Two-sided bounds on the three lowest ¹D° levels of Si¹²⁺

Two electrons move in continuous space around a fixed nucleus of charge 14. In atomic units,
H = p₁²/2 + p₂²/2 − 14/r₁ − 14/r₂ + 1/r₁₂.
The ¹D° sector has L = 2, odd parity and symmetry in the positions of 1 and 2. It has no s orbitals, so its continuum starts at E∞ = −24.5, the 2p energy of Si¹³⁺. Enclose its lowest levels E₁ ≤ E₂ ≤ E₃, relative to the binding energies Bₖ = E∞ − Eₖ.

Bounds and the final ranges are rounded outwards (lower ends down, upper ends up). Gaps, shortfalls and percentages in the text come from the printed numbers, unless stated otherwise.

Dropping the repulsion. Removing the positive term 1/r₁₂ lowers every level and leaves the hydrogenic energies −98/n₁² − 98/n₂², of which those with both particles above 2p lie in the continuum. So E₁ ≥ −35.389 (2p3d), E₂ ≥ −30.625 (2p4d), E₃ ≥ −28.420 (2p5d) and E₄ ≥ −27.223 (2p6d). These products are symmetrized and coupled to L = 2. The radial functions begin 2p ∝ r exp(−7r), 3d ∝ r² exp(−(14/3)r), 4d ∝ r²(1 − (7/6)r) exp(−3.5r), 5d ∝ r²(1 − 1.87r + 0.747r²) exp(−2.8r) and 6d ∝ r²(1 − (7/3)r + (14/9)r² − 0.302r³) exp(−(7/3)r).

Bazley's projection. Part of the repulsion can be put back: summed over the lowest j of these states, Cauchy–Schwarz gives 1/r₁₂ ≥ Σ |m⟩(D⁻¹)ₘₙ⟨n| with Dₘₙ = ⟨m|r₁₂|n⟩. For 2p3d, 2p4d, 2p5d and 2p6d,
D ≈ [0.868, −0.209, −0.0760, −0.0427; −0.209, 1.56, −0.423, −0.162; −0.0760, −0.423, 2.50, −0.667; −0.0427, −0.162, −0.667, 3.67],
D⁻¹ ≈ [1.21, 0.186, 0.0779, 0.0364; 0.186, 0.711, 0.142, 0.0593; 0.0779, 0.142, 0.450, 0.0890; 0.0364, 0.0593, 0.0890, 0.292],
whose diagonal keeps 92%, 91%, 87% and 80% of their mean repulsions 1.31, 0.782, 0.515 and 0.363. Adding such a matrix, unrounded, to the j energies and diagonalizing gives the bounds below, for some of the j tried. States left out keep their energies, and are named in brackets where they set a bound.
j | up to | E₁ ≥ | E₂ ≥ | E₃ ≥ | E₄ ≥
1 | 2p3d | −34.237 | −30.625 (2p4d) | −28.420 (2p5d) | −27.223 (2p6d)
2 | 2p4d | −34.205 | −29.956 | −28.420 (2p5d) | −27.223 (2p6d)
3 | 2p5d | −34.196 | −29.926 | −27.988 | −27.223 (2p6d)
4 | 2p6d | −34.193 | −29.917 | −27.967 | −26.921
5 | 2p7d | −34.191 | −29.912 | −27.960 | −26.906
14 | 2p16d | −34.187 | −29.905 | −27.949 | −26.892

Temple and Lehmann. Take the bound on E₄, rounded down, as ρ = −26.9. No level lies between E₃ and ρ, so (H − E₃)(H + 26.9) ≥ 0. Any ψ with ⟨H⟩ < −26.9 and variance σ² then gives E₃ ≥ ⟨H⟩ − σ²/(−26.9 − ⟨H⟩). Temple's bound uses the third Rayleigh–Ritz function, and Lehmann's the function that maximizes the right-hand side, among
ψ = [Aw₂P(Ω) + Aw₁P(Ω − 2)] exp(−7r₁ − 2.6r₂) + Aw₂P(Ω − 2) exp(−8.1r₁ − 8.1r₂) + (1 ↔ 2),
where wⱼ = xⱼ + iyⱼ, A = w₁z₂ − z₁w₂, and each P(n) is any polynomial of degree n in r₁, r₂, r₁₂ (absent for n < 0). For φ = Aw₂ exp(−7r₁ − 2.6r₂), with θᵢ the angle at particle i,
Hφ/φ ≈ −27.88 − 6.2/r₂ + 1/r₁₂,
[H, r₁₂]φ/φ ≈ −5/r₁₂ + 7 cos θ₁ + 2.6 cos θ₂ + w₁/(w₂r₁₂),
so a factor 1 + 0.25r₁₂ cancels φ's pole at r₁₂ = 0. In ψ the exchange term adds a node there, which changes that factor to 1 + (1/6)r₁₂. The table gives the Ritz upper bound, that function's variance, the two lower bounds, and the gap from Lehmann to Ritz.
Ω | terms | Ritz | σ² | Temple | Lehmann | gap/B₃ | seconds
1 | 4 | −15.3 | 102 | – | – | – | 0.03
2 | 12 | −27.918 | 0.0328 | −27.951 | −27.941 | 0.0067 | 0.09
3 | 28 | −27.919744 | 0.00577 | −27.9255 | −27.9238 | 0.0012 | 0.2
4 | 55 | −27.919839 | 6.44e-4 | −27.92048 | −27.92030 | 1.3e-4 | 0.4
5 | 96 | −27.919847 | 5.15e-5 | −27.919898 | −27.919882 | 1.0e-5 | 0.9
6 | 154 | −27.9198475 | 3.17e-6 | −27.9198507 | −27.9198497 | 6.4e-7 | 2
7 | 232 | −27.91984757 | 2.88e-7 | −27.91984786 | −27.91984778 | 6.1e-8 | 6
Up to Ω = 1 the Ritz value exceeds −26.9, so no lower bound is given. Interval arithmetic certifies −27.91984778 ≤ E₃ ≤ −27.91984757, and the upper bound gives the scale B₃ ≈ 3.420.

A certificate of 10 terms:
ψ = (1 − 1.84r₂ + 0.0245r₁₂ + 0.776r₂² − 0.0371r₂r₁₂ − 0.0361r₂³ + 0.0117r₂²r₁₂) Aw₂ exp(−7r₁ − 2.6r₂) + (−0.0015) Aw₁ exp(−7r₁ − 2.6r₂) + (0.182r₁ + 0.248r₁₂) Aw₂ exp(−8.1r₁ − 8.1r₂) + (1 ↔ 2)
has ⟨H⟩ ≈ −27.91969 and σ² ≈ 0.00581. Subtracting 0.00581/1.01969 gives E₃ ≥ −27.9254, which is 0.0016 B₃ short of the upper bound. Refitting without each term in turn, with unrounded coefficients, multiplies the shortfall by 51, 32, 1.4, 12, 1.5, 1.6, 1.6, 1.1, 1.3, 1.8.

What mattered for E₃. With the space at Ω = 5 restricted in one way at a time, the unrounded bounds lie this far from the unrounded Ritz value at Ω = 7, in units of B₃:
restriction | terms | Ritz above | Lehmann below
full space | 96 | 1.3e-7 | 9.9e-6
without exp(−8.1r₁ − 8.1r₂) | 76 | 4.1e-6 | 2.1e-4
no r₁₂ in P | 41 | 7.9e-5 | 0.0025
even powers of r₁₂ in P | 60 | 8.0e-6 | 7.5e-4
P linear in r₁₂ | 68 | 7.4e-7 | 6.4e-5
P quadratic in r₁₂ | 84 | 1.5e-7 | 1.3e-5
only the factor Aw₂ | 76 | 1.7e-7 | 1.2e-5
exact cusps for each factor and exponential | 73 | 3.6e-6 | 1.3e-4

Level 2. The lower bound on E₃, rounded down, now serves as ρ = −27.92, with
ψ = [Aw₂P(Ω) + Aw₁P(Ω − 2)] exp(−7r₁ − 4.2r₂) + Aw₂P(Ω − 2) exp(−8.1r₁ − 8.1r₂) + (1 ↔ 2). Its first term has Hφ/φ ≈ −33.32 − 1.4/r₂ + 1/r₁₂.
Ω | terms | Ritz | σ² | Temple | Lehmann | gap/B₂ | seconds
1 | 4 | −29.08 | 5.93 | −34.2 | −34.1 | 0.94 | 0.04
2 | 12 | −29.818 | 0.784 | −30.24 | −29.909 | 0.017 | 0.1
3 | 28 | −29.8614 | 0.0471 | −29.886 | −29.8639 | 4.7e-4 | 0.3
4 | 55 | −29.862981 | 0.0015331 | −29.86378 | −29.863058 | 1.4e-5 | 0.5
5 | 96 | −29.8630129 | 3.324e-5 | −29.863031 | −29.8630168 | 7.3e-7 | 1
6 | 154 | −29.86301340 | 1.26e-6 | −29.86301405 | −29.86301378 | 7.1e-8 | 2
At Ω = 2, by the unrounded values, Lehmann gives up about 0.038 in ⟨H⟩ to cut σ² from 0.784 to 0.238. So −29.86301378 ≤ E₂ ≤ −29.86301340, and the upper bound gives the scale B₂ ≈ 5.363.

A certificate of 9 terms:
ψ = (1 − 0.99r₂ + 0.064r₁₂ + 0.51r₂² − 0.011r₁₂² − 0.74r₂³ − 0.038r₂²r₁₂) Aw₂ exp(−7r₁ − 4.2r₂) + (−0.22 − 0.2r₁) Aw₂ exp(−8.1r₁ − 8.1r₂) + (1 ↔ 2)
has ⟨H⟩ ≈ −29.85296 and σ² ≈ 0.0288. Subtracting 0.0288/1.93296 gives E₂ ≥ −29.8679, which is 9.1e-4 B₂ short of the upper bound. Refitted without each term in turn, the shortfall grows by factors of 25, 3.3, 2.6, 1.5, 1.1, 8.9, 1.5, 1.7, 1.3.

Lehmann's bound on E₂ at Ω = 5, with other proved values of ρ, each rounded down, and its shortfall from the upper bound −29.86301340:
level that ρ bounds, and how | ρ | E₂ ≥ | shortfall/B₂
E₃, no repulsion | −28.42 | −29.8630202 | 1.3e-6
E₃, Bazley, j = 14 | −27.95 | −29.8630175 | 7.6e-7
E₃, as above | −27.92 | −29.8630168 | 6.3e-7
Lehmann's method can also skip a level. Bazley gives E₄ ≥ −26.9, and if (H − E)(H + 26.9) is negative on a two-dimensional space, then two levels lie in between, so E₂ > E. At Ω = 5 that gives E₂ ≥ −29.8630159, and cuts the shortfall from 6.3e-7 to 4.7e-7 B₂.

Level 1. The lower bound on E₂, rounded down, now serves as ρ = −29.87, with
ψ = [Aw₂P(Ω) + Aw₁P(Ω − 2)] exp(−7r₁ − 4.3r₂) + Aw₂P(Ω − 2) exp(−8.1r₁ − 8.1r₂) + (1 ↔ 2). Its first term has Hφ/φ ≈ −33.745 − 1.1/r₂ + 1/r₁₂.
Ω | terms | Ritz | σ² | Temple | Lehmann | gap/B₁ | seconds
0 | 1 | −34.0888 | 0.2754 | −34.155 | −34.155 | 0.0069 | 0.02
1 | 4 | −34.1064 | 0.0390 | −34.1157 | −34.1143 | 8.2e-4 | 0.03
2 | 12 | −34.10752 | 0.00344 | −34.10834 | −34.10821 | 7.2e-5 | 0.1
3 | 28 | −34.10757 | 5.60e-4 | −34.10771 | −34.10768 | 1.1e-5 | 0.2
4 | 55 | −34.1075764 | 8.85e-5 | −34.107598 | −34.107594 | 1.8e-6 | 0.5
5 | 96 | −34.10757693 | 1.14e-5 | −34.1075797 | −34.1075792 | 2.4e-7 | 1
So −34.1075792 ≤ E₁ ≤ −34.10757693, and the upper bound gives the scale B₁ ≈ 9.608.

A certificate of 8 terms:
ψ = (1 − 0.28r₂ + 0.096r₁₂ + 0.1r₂² − 0.063r₁r₂ + 0.063r₁r₁₂ − 0.036r₁₂²) Aw₂ exp(−7r₁ − 4.3r₂) + (−0.0087) Aw₁ exp(−7r₁ − 4.3r₂) + (1 ↔ 2)
has ⟨H⟩ ≈ −34.106186 and σ² ≈ 0.00897. Subtracting 0.00897/4.236186 gives E₁ ≥ −34.10831, which is 7.6e-5 B₁ short of the upper bound. Refitted without each term in turn, the shortfall grows by factors of 430, 12, 11, 1.9, 2.5, 2.7, 5.0, 1.6.

Where the slack in E₁ is. By quadrature, each range of the larger distance holds these shares of the Ritz function's probability and variance:
max(r₁, r₂) | probability at Ω = 4 | σ² at Ω = 2 | σ² at Ω = 4
below 0.1 | < 0.1% | < 0.1% | 0.1%
0.1 to 0.4 | 4.6% | 23.8% | 24.6%
0.4 to 0.9 | 63.8% | 50.1% | 55.0%
0.9 to 2 | 31.5% | 23.6% | 18.5%
above 2 | 0.1% | 2.5% | 1.8%

Larger spaces. Extra terms can go into a higher degree, or into tighter exponentials. With each ρ unchanged:
level | added to ψ | Ω | terms | Ritz | Lehmann | gap/Bₖ | seconds
E₁ | none | 9 | 460 | −34.1075769881 | −34.1075769899 | 1.9e-10 | 10
E₁ | Aw₂P(Ω − 3) exp(−24r₁ − 24r₂) | 9 | 544 | −34.10757698817 | −34.10757698850 | 3.4e-11 | 20
E₁ | Aw₂P(Ω − 3) exp(−24r₁ − 24r₂) + Aw₂P(Ω − 4) exp(−73r₁ − 73r₂) | 10 | 820 | −34.107576988181 | −34.107576988219 | 4.0e-12 | 60
E₂ | none | 9 | 460 | −29.8630134103 | −29.8630134126 | 4.3e-10 | 30
E₂ | Aw₂P(Ω − 3) exp(−24r₁ − 24r₂) | 9 | 544 | −29.86301341032 | −29.86301341079 | 8.8e-11 | 30
E₂ | Aw₂P(Ω − 3) exp(−24r₁ − 24r₂) + Aw₂P(Ω − 4) exp(−73r₁ − 73r₂) | 10 | 820 | −29.863013410323 | −29.863013410378 | 1.0e-11 | 100
E₃ | none | 9 | 460 | −27.9198475754 | −27.9198475818 | 1.9e-9 | 20
E₃ | Aw₂P(Ω − 3) exp(−24r₁ − 24r₂) | 9 | 544 | −27.9198475754 | −27.9198475770 | 4.7e-10 | 20
E₃ | Aw₂P(Ω − 3) exp(−24r₁ − 24r₂) + Aw₂P(Ω − 4) exp(−73r₁ − 73r₂) | 10 | 820 | −27.91984757542 | −27.91984757560 | 5.3e-11 | 70
Each level's first gap divided by its second is 5.6 for E₁, 4.9 for E₂ and 4.0 for E₃. The best bounds are −34.107576988219 ≤ E₁ ≤ −34.107576988181, −29.863013410378 ≤ E₂ ≤ −29.863013410323 and −27.91984757560 ≤ E₃ ≤ −27.91984757542.

Bazley's slack. At j = 14, with an eigenvector of about 0.999 2p3d − 0.045 2p4d − 0.013 2p5d − 0.0065 2p6d + …, the bound E₁ ≥ −34.187 falls short of the best upper bound by 0.0083 B₁. By the unrounded bounds, adding the single state 3p3d recovers 16% of the shortfall, 3p4d 1.2%, 3d4p 1.0%, 3d4f 5.9%, 4p4d 0.087% and 4d4f 0.79%. These gains needn't add, and these states together recover 28%.

What follows. Far out, the outer electron feels −13/r, so B = 84.5/ν² defines an effective quantum number ν. One unit of energy is about 27.211 eV, and the approximate values come from the lower ends. The last 3 columns show how far each lower bound falls short of the best upper one, divided by that level's scale.
k | Bₖ | ≈ Bₖ in eV | ν | no repulsion | Bazley | Lehmann
1 | 9.607576988181 to 9.607576988219 | 261 | 2.965 to 2.966 | 0.13 | 0.0083 | 4.0e-12
2 | 5.363013410323 to 5.363013410378 | 146 | 3.969 to 3.970 | 0.14 | 0.0078 | 1.0e-11
3 | 3.41984757542 to 3.41984757560 | 93.1 | 4.970 to 4.971 | 0.15 | 0.0085 | 5.3e-11
A separate calculation by the same method puts the ¹S ground state between −187.407049998676 and −187.407049998662, so in this nonrelativistic model E₁ lies 153.299473010443 to 153.299473010495 above it, or about 4171 eV.